Driven two-mode Jaynes–Cummings model: seventh level of a sector

A doublet (σz = ±1, σ₊ = σ₋† = |↑⟩⟨↓|) couples to untruncated oscillators a and b. In units of a's quantum,
H = a†a + b†b + 1.5σz + 0.2(abσ₊ + a†b†σ₋) + 0.5(σ₊ + σ₋).
Enclose the seventh-lowest eigenvalue E among the states that H connects to |0,1,↓⟩ (no quanta in a, one in b).

Bounds are rounded outwards (lower ones down, upper ones up). Gaps and percentage errors come from the printed numbers.

abσ₊ annihilates |0,1,↓⟩, and σ₊ and a†b†σ₋ alternately generate |0,1,↓⟩, |0,1,↑⟩, |1,2,↓⟩, |1,2,↑⟩, |2,3,↓⟩, …. In this chain d(n) = ⟨n|H|n⟩ and β(n) = ⟨n−1|H|n⟩², counting sites from 0.
|j,j+1,↓⟩: d(2j) = j + (j+1) − 1.5 = 2j − 0.5, β(2j) = 0.04j(j+1).
|j,j+1,↑⟩: d(2j+1) = j + (j+1) + 1.5 = 2j + 2.5, β(2j+1) = 0.25.
Thus d = −0.5, 2.5, 1.5, 4.5, 3.5, 6.5, 5.5, 8.5, … and β = 0, 0.25, 0.08, 0.25, 0.24, 0.25, 0.48, 0.25, ….

For any weight q > 0, a link can lower the energy by at most qψ(n)² + (β/q)ψ(n−1)², by a completed square. So H ≥ diag R, with R(n) = d(n) − q(n) − β(n+1)/q(n+1) and q(0) = 0. For the tail, q(2j) = 0.08(j+1) and q(2j+1) = 1 give, for n ≥ 1,
R(2j) = 2j − 0.5 − 0.08(j+1) − 0.25 = 1.92j − 0.83,
R(2j+1) = 2j + 2.5 − 1 − 0.5(j+1) = 1.5j + 1.
Beyond site 10, R(n) ≥ R(11) = 8.5 ≥ x = 6.815, so there the pivots of H − x, eliminated inwards by p(n) = d(n) − x − β(n+1)/p(n+1), are at least q(n). From q(11) = 1, rounding down:
p(10): 2.685 − 0.25/1 → 2.435
p(9): 3.685 − 1.2/2.435 → 3.192
p(8): 0.685 − 0.25/3.192 → 0.606
p(7): 1.685 − 0.8/0.606 → 0.364
p(6): −1.315 − 0.25/0.364 → −2.002
p(5): −0.315 + 0.48/2.002 → −0.076
p(4): −3.315 + 0.25/0.076 → −0.026
p(3): −2.315 + 0.24/0.026 → 6.915
p(2): −5.315 − 0.25/6.915 → −5.352
p(1): −4.315 + 0.08/5.352 → −4.301
p(0): −7.315 + 0.25/4.301 → −7.257
With six negative pivots, Sylvester's law of inertia allows at most six levels below x, so E ≥ 6.815.

Cutting the chain after site 10 can only raise each level (Ritz). At x = 6.818, rounding up:
p(10): 2.682 → 2.682
p(9): 3.682 − 1.2/2.682 → 3.235
p(8): 0.682 − 0.25/3.235 → 0.605
p(7): 1.682 − 0.8/0.605 → 0.36
p(6): −1.318 − 0.25/0.36 → −2.012
p(5): −0.318 + 0.48/2.012 → −0.079
p(4): −3.318 + 0.25/0.079 → −0.153
p(3): −2.318 + 0.24/0.153 → −0.749
p(2): −5.318 + 0.25/0.749 → −4.984
p(1): −4.318 + 0.08/4.984 → −4.301
p(0): −7.318 + 0.25/4.301 → −7.259
Seven are negative, so E < 6.818.

Likewise, with more digits and enough sites to converge, for levels 1 to 8:
level | uncoupled | lower | upper
1 | −0.5 | −0.5822 | −0.5821
2 | 1.5 | 1.3549 | 1.3550
3 | 2.5 | 2.6410 | 2.6411
4 | 3.5 | 3.2469 | 3.2470
5 | 4.5 | 4.7406 | 4.7407
6 | 5.5 | 5.1168 | 5.1169
7 | 6.5 | 6.8169 | 6.8170
8 | 7.5 | 7.0220 | 7.0221
Levels 7 and 8 stay at least 0.205 apart.

Levels 6 to 8 have the mean spacing D ≈ 0.953. Each row is a separate certificate, whose pivots keep more digits than the worked ones.
last site kept | lower (pivots) | upper (chain cut there) | gap/D | time
6 | 5.50 (tail) | 6.92 | 1.5 | 2 ms
7 | 6.52 | 6.89 | 0.39 | 3 ms
8 | 6.748 | 6.834 | 0.090 | 3 ms
10 | 6.81671 | 6.81701 | 3.1e-4 | 3 ms
11 | 6.816903 | 6.816958 | 5.8e-5 | 3 ms
13 | 6.816954463 | 6.816954485 | 2.3e-8 | 4 ms
(tail): set by the least R further out.

The uncertified eigenvector's largest weights are 53% on |2,3,↑⟩, 26% on |4,5,↓⟩ and 12% on |3,4,↑⟩, with ⟨a†a⟩ ≈ 2.73, ⟨b†b⟩ ≈ 3.73 and ⟨σz⟩ ≈ 0.319. Second-order perturbation theory about site 5 gives 6.5 + 0.25/3 + 0.48/1 ≈ 7.063, which is too high by 26% of D.